Local energies for the spin-1/2 XXZ model on a graph of seven sites and twelve bonds

The bonds ⟨ij⟩ are 1–2, 1–3, 2–4, 2–5, 2–6, 2–7, 3–4, 3–5, 3–6, 3–7, 5–7, 6–7. H = Σ J [Δ SᵢᶻSⱼᶻ − SᵢˣSⱼˣ − SᵢʸSⱼʸ], in the sector whose total Sᶻ is N below its maximum. Enclose the lowest eigenvalue E₀ for
  (a) N = 2; J = 4; Δ = 0
  (b) N = 2; J = 8 on 2–7, 3–7 and 4 elsewhere; Δ = 1
  (c) N = 2; J = 8 on 2–7, 3–7, 16 on 1–2, 1–3, 2–4, 3–4 and 4 elsewhere; Δ = 1

Bounds are rounded outwards (lower ones down, upper ones up). Percentages come from the rounded numbers as printed.

(a) No off-diagonal element is positive, so by Perron–Frobenius some ground state is nonnegative and has every symmetry. Up to the site permutations (1 4), (2 3) and (5 6), the amplitudes (with their weights) are ψ₁ on ↓↓↑↑↑↑↑ (4), ψ₂ on ↓↑↑↓↑↑↑ (1), ψ₃ on ↓↑↑↑↓↑↑ (4), ψ₄ on ↓↑↑↑↑↑↓ (2), ψ₅ on ↑↓↓↑↑↑↑ (1), ψ₆ on ↑↓↑↑↓↑↑ (4), ψ₇ on ↑↓↑↑↑↑↓ (2), ψ₈ on ↑↑↑↑↓↓↑ (1), ψ₉ on ↑↑↑↑↓↑↓ (2). The weight w counts the configurations that share an amplitude. H is symmetric for the squared norm Σ wψ², and ⟨H⟩ = Σ wψ(Hψ)/Σ wψ². On the amplitudes, H acts as
  (Hψ)₁ = −2ψ₂ − 4ψ₃ − 2ψ₄ − 2ψ₅
  (Hψ)₂ = −8ψ₁
  (Hψ)₃ = −4ψ₁ − 2ψ₄ − 4ψ₆
  (Hψ)₄ = −4ψ₁ − 4ψ₃ − 4ψ₇
  (Hψ)₅ = −8ψ₁ − 8ψ₆ − 4ψ₇
  (Hψ)₆ = −4ψ₃ − 2ψ₅ − 2ψ₇ − 2ψ₈ − 2ψ₉
  (Hψ)₇ = −4ψ₄ − 2ψ₅ − 4ψ₆ − 4ψ₉
  (Hψ)₈ = −8ψ₆ − 4ψ₉
  (Hψ)₉ = −4ψ₆ − 4ψ₇ − 2ψ₈
The row sums are −10, −8, −10, −12, −20, −12, −14, −12, −10, so E₀ ≥ −20 (Gershgorin).

For any positive ψ, the lowest level is a weighted average of the entry-by-entry ratios Hψ/ψ, as the overlap of ψ with that nonnegative ground state shows. So the least ratio is a lower bound (Barta), while ⟨H⟩ is an upper bound. ψ = (3, 2, 3, 4, 6, 4, 5, 4, 4) gives Hψ = (−36, −24, −36, −44, −76, −50, −60, −48, −44), with ratios of about −12, −12, −12, −11, −12.67, −12.5, −12, −12, −11. The least gives E₀ ≥ −38/3 ≥ −12.6667, and ⟨H⟩ = (−432 − 48 − 432 − 352 − 456 − 800 − 600 − 192 − 352)/(36 + 4 + 36 + 32 + 36 + 64 + 50 + 16 + 32) = −1832/153 ≤ −11.9738.

ψ = (8, 6, 8, 10, 17, 11, 13, 11, 10) gives Hψ = (−98, −64, −96, −116, −204, −134, −158, −128, −118), with ratios of about −12.25, −10.67, −12, −11.6, −12, −12.18, −12.15, −11.64, −11.8. The least gives E₀ ≥ −49/4 = −12.25, and ⟨H⟩ = (−3136 − 384 − 3072 − 2320 − 3468 − 5896 − 4108 − 1408 − 2360)/(256 + 36 + 256 + 200 + 289 + 484 + 338 + 121 + 200) = −6538/545 ≤ −11.9963.

Hence −12.25 ≤ E₀ ≤ −11.9963, a gap of 2.1% of the trial energy's depth below the best unsymmetrized configuration (at 0). Numerically (uncertified) E₀ ≈ −12.0013, so the lower bound has 98% of the slack.

(b) Now
  (Hψ)₁ = 2ψ₁ − 2ψ₂ − 4ψ₃ − 4ψ₄ − 2ψ₅
  (Hψ)₂ = −8ψ₁ + 6ψ₂
  (Hψ)₃ = −4ψ₁ + 4ψ₃ − 2ψ₄ − 4ψ₆
  (Hψ)₄ = −8ψ₁ − 4ψ₃ − 2ψ₄ − 4ψ₇
  (Hψ)₅ = −8ψ₁ − 10ψ₅ − 8ψ₆ − 8ψ₇
  (Hψ)₆ = −4ψ₃ − 2ψ₅ − 2ψ₇ − 2ψ₈ − 4ψ₉
  (Hψ)₇ = −4ψ₄ − 4ψ₅ − 4ψ₆ − 2ψ₇ − 4ψ₉
  (Hψ)₈ = −8ψ₆ + 2ψ₈ − 4ψ₉
  (Hψ)₉ = −8ψ₆ − 4ψ₇ − 2ψ₈
The row sums are −10, −2, −6, −18, −34, −14, −18, −10, −14, so E₀ ≥ −34.

ψ = (2, 1, 1, 2, 6, 2, 3, 2, 2) gives Hψ = (−22, −10, −16, −36, −116, −34, −54, −20, −32), with ratios of about −11, −10, −16, −18, −19.33, −17, −18, −10, −16. The least gives E₀ ≥ −58/3 ≥ −19.3334, and ⟨H⟩ = (−176 − 10 − 64 − 144 − 696 − 272 − 324 − 40 − 128)/(16 + 1 + 4 + 8 + 36 + 16 + 18 + 4 + 8) = −618/37 ≤ −16.7027.

ψ = (3, 1, 2, 4, 14, 4, 7, 3, 4) gives Hψ = (−48, −18, −28, −68, −252, −72, −118, −42, −66), with ratios of about −16, −18, −14, −17, −18, −18, −16.86, −14, −16.5. The least gives E₀ ≥ −18, and ⟨H⟩ = (−576 − 18 − 224 − 544 − 3528 − 1152 − 1652 − 126 − 528)/(36 + 1 + 16 + 32 + 196 + 64 + 98 + 9 + 32) = −2087/121 ≤ −17.2479.

Hence −18 ≤ E₀ ≤ −17.2479, a gap of 10% of the trial energy's depth below the best unsymmetrized configuration (at −10). Numerically E₀ ≈ −17.3154, so the lower bound has 91% of the slack.

(c) Now
  (Hψ)₁ = 2ψ₁ − 8ψ₂ − 4ψ₃ − 4ψ₄ − 8ψ₅
  (Hψ)₂ = −32ψ₁ − 6ψ₂
  (Hψ)₃ = −4ψ₁ + 4ψ₃ − 2ψ₄ − 16ψ₆
  (Hψ)₄ = −8ψ₁ − 4ψ₃ − 2ψ₄ − 16ψ₇
  (Hψ)₅ = −32ψ₁ − 22ψ₅ − 8ψ₆ − 8ψ₇
  (Hψ)₆ = −16ψ₃ − 2ψ₅ − 2ψ₇ − 2ψ₈ − 4ψ₉
  (Hψ)₇ = −16ψ₄ − 4ψ₅ − 4ψ₆ − 2ψ₇ − 4ψ₉
  (Hψ)₈ = −8ψ₆ + 14ψ₈ − 4ψ₉
  (Hψ)₉ = −8ψ₆ − 4ψ₇ − 2ψ₈ + 12ψ₉
The row sums are −22, −38, −18, −30, −70, −26, −30, 2, −2, so E₀ ≥ −70.

ψ = (1, 1, 1, 1, 3, 1, 1, 1, 1) gives Hψ = (−38, −38, −18, −30, −114, −30, −38, 2, −2), with ratios −38, −38, −18, −30, −38, −30, −38, 2, −2. The least gives E₀ ≥ −38, and ⟨H⟩ = (−152 − 38 − 72 − 60 − 342 − 120 − 76 + 2 − 4)/(4 + 1 + 4 + 2 + 9 + 4 + 2 + 1 + 2) = −862/29 ≤ −29.7241.

ψ = (6, 7, 2, 4, 18, 3, 5, 1, 1) gives Hψ = (−212, −234, −72, −144, −652, −84, −162, −14, −34), with ratios of about −35.33, −33.43, −36, −36, −36.22, −28, −32.4, −14, −34. The least gives E₀ ≥ −326/9 ≥ −36.2223, and ⟨H⟩ = (−5088 − 1638 − 576 − 1152 − 11736 − 1008 − 1620 − 14 − 68)/(144 + 49 + 16 + 32 + 324 + 36 + 50 + 1 + 2) ≤ −35.0152.

Hence −36.2223 ≤ E₀ ≤ −35.0152, a gap of 9.3% of the trial energy's depth below the best unsymmetrized configuration (at −22). Numerically E₀ ≈ −35.1856, so the lower bound has 86% of the slack.